Weighted cluster bounds for the Kondo lattice model on the honeycomb lattice at n = 2/3

Spin-½ electrons move on an infinite two-dimensional lattice with sites A and B in each cell. Each site i also has a localized spin ½, labelled i′. Each cell's bonds, with the far end's cell offset in brackets, are A–B, B–A(1,0), B–A(0,1). Each site has three bonds.

  H = −Σ_bonds t T_ij + Σ_sites J_K S_i·S_i′,

with T_ij = Σ_σ (c†_iσ c_jσ + h.c.), n_i = n_i↑ + n_i↓ and S_i the spin at i. Here t = 1 and J_K = 3. There are n = 2/3 electrons per site, or 4/3 per cell, and e is the ground-state energy per site. How well do clusters of 2 to 6 sites, and stars, bound e from below?

Bounds are rounded outwards (lower ones down, upper ones up), and levels are rounded down unless marked “about”; a tiny safety margin can shift even round values. Unless stated otherwise, gaps and percentages come from the printed numbers.

Single bonds. Sharing each site's terms equally among its bonds writes H as a sum of two-site operators h.
  3 per cell: h = −T_12 + (S_1·S_1′ + S_2·S_2′). With N = 0 to 4 electrons the lowest levels are 0, −0.25 − 0.5√7 ≥ −1.5729, −2.3074, −0.25 − 0.5√7 ≥ −1.5729 and 0.
A bond holds N = 4/3 on average, and the cheapest mixture has N = 1 and 2, with weights 2/3 and 1/3, so e ≥ 3/2 × [2/3 × (−1.5729) + 1/3 × (−2.3074)] = −2.7266.

Stars. Give each site its own terms, with μ = −1.5, and half of each of its bonds. Its neighbours then enter through a single orbital 2, with hopping ½√(Σt²).
  Σt² = 3 × 1², so h = −√0.75 T_12 + 3 S_1·S_1′ + 1.5 n_1, with lowest levels 0, −0.375 − 0.125√57 ≥ −1.3188, −1.3003, 1.125 − 0.125√273 ≥ −0.9404 and 3 for N = 0 to 4.
So e ≥ [2 × (−1.3188) − 1.5 × 4/3]/2 = −2.3188.

Upper bounds come from trial states. Uncorrelated sites, filled at random so as to minimize just the on-site terms, have energy −1.5. A Fermi sea among frozen local spins (a net spin of 0.11 per site) gives e ≤ −1.4593. Separate strips holding 5/6 of the bonds, in matrix-product states of bond dimension 120, give e ≤ −2.0146. A gap is the distance from a lower bound to −2.0146, relative to the energy −1.5 + 2.0146 = 0.5146 gained over the uncorrelated sites.

Anderson's clusters. Averaging a ground state over the lattice's symmetries keeps its energy and gives equivalent terms equal means. All sites are equivalent. So if a cluster operator h has the same total coefficient, for each type of term, as one cell of H − μ Σ n_i, then 2e − (4/3)μ = ⟨h⟩, which is at least the lowest level λ of h over all sectors of particle number and Sᶻ. Each bound has its own best μ, and a cluster's means refer to a mixture of the lowest states of h with the right density. The table gives the lower bound on e when each total is shared equally, and when the shares are optimized. Sites are named by position, so B10 is site B of cell (1,0).
row | sites | shape | bonds | largest sector | equal weights | optimized | gap | seconds
(a) | A00 B00 A01 | path | 2 | 56 | −2.5635 | −2.4521 | 85% | <0.1
(b) | A00 B00 A01 A10 | star | 3 | 346 | −2.4158 | −2.2631 | 48% | 0.2
(c) | A01 B01 A10 B10 A11 | path | 4 | 2252 | −2.4011 | −2.3385 | 63% | 2
(d) | A00 B00 A01 B01 A10 | tree | 4 | 2252 | −2.3893 | −2.2536 | 46% | 2
(e) | B00 A01 B01 A10 B10 A11 | 6-ring | 6 | 15184 | −2.2921 | −2.2921 | 54% | 23
(f) | A01 B01 A02 B10 A11 B11 | tree | 5 | 15184 | −2.3751 | −2.2250 | 41% | 54
Optimized, (b) with 4 sites beats every equal-weight row. At equal size, optimized (f) beats (e) despite having fewer bonds.

Number the sites as listed, from 1. Row (a) has bonds 12 23. Its optimized weights, at μ = −1.64, round to
  h = −3(T_12 + T_23)/2 + 1.98(S_1·S_1′ + S_3·S_3′)/2 + 4.02 S_2·S_2′ + 1.11(n_1 + n_3)/2 + 2.17 n_2.
With 0, 1, 2, … electrons the lowest levels are about 0.00, −2.41, −2.718, −2.712, −1.47, 0.54, 6.56. The proved minimum gives e ≥ [−2.7176 − 1.64 × 4/3]/2 ≥ −2.4522. Keeping more decimals of the minimum gives −2.4521.

Row (b) has bonds 12 23 24. Its optimized weights, at μ = −1.96, round to
  h = −3(T_12 + T_23 + T_24)/3 + 2.06(S_1·S_1′ + S_3·S_3′ + S_4·S_4′)/3 + 3.94 S_2·S_2′ + 1.61(n_1 + n_3 + n_4)/3 + 2.31 n_2.
The levels are about 0.00, −1.902, −1.912, −1.913, −1.70, −0.66, 0.37, 2.01, 7.84. The proved minimum gives e ≥ [−1.9133 − 1.96 × 4/3]/2 ≥ −2.2634. A separate certificate, not shown, has less rounded coefficients, and its own minimum over all particle numbers gives −2.2631.

Row (d) has bonds 12 23 25 34. In its certificate, at μ = −1.92, h is the sum over rows of the coefficient times the average of the operators.
operators | equal share | mean at equal shares (uncertified) | optimized coefficient, rounded
T_ij, total −3:
  T_12, T_25 | 1/2 | 0.89 | −1.67
  T_23 | 1/4 | 0.74 | −1.1
  T_34 | 1/4 | 0.88 | −0.23
S_i·S_i′, total 6:
  S_1·S_1′, S_5·S_5′ | 2/5 | −0.46 | 1.01
  S_2·S_2′ | 1/5 | −0.20 | 3.45
  S_3·S_3′ | 1/5 | −0.34 | 1.23
  S_4·S_4′ | 1/5 | −0.40 | 0.31
n_i, total 3.84:
  n_1, n_5 | 2/5 | 0.69 | 0.79
  n_2 | 1/5 | 0.69 | 2.05
  n_3 | 1/5 | 0.65 | 0.85
  n_4 | 1/5 | 0.61 | 0.15
The levels are about 0.00, −1.72, −1.949, −1.950, −1.948, −1.78, −1.35, −0.58, 0.45, 2.47, 7.68. The proved minimum gives e ≥ [−1.9496 − 1.92 × 4/3]/2 = −2.2548. A separate certificate with less rounded coefficients gives −2.2536. Equal weights let ⟨S_2·S_2′⟩ exceed ⟨S_1·S_1′⟩ by 0.26, and the optimum brings both to about −0.42.

Reweighting (d) gains 0.1357, or 36% of its gap at equal weights. By the unrounded bounds of separate runs, reweighting only S_i·S_i′ gives 32% of that gain, only T_ij gives 3% and only n_i gives 2%. Reweighting all but S_i·S_i′ gives 6%, all but T_ij gives 66% and all but n_i gives 40%.

The gap 0.2390 of (d) splits among the terms of H by the difference of their uncertified means:
term | coefficient per site | mean in the bound | in the best trial state | part of the gap
T_ij | −1.5 | 0.6632 | 0.4593 | 0.306
S_i·S_i′ | 3 | −0.4196 | −0.4419 | −0.067

Result: −2.2250 ≤ e ≤ −2.0146, a gap of 41%. The lower bound comes from row (f), by a separate certificate that is not shown.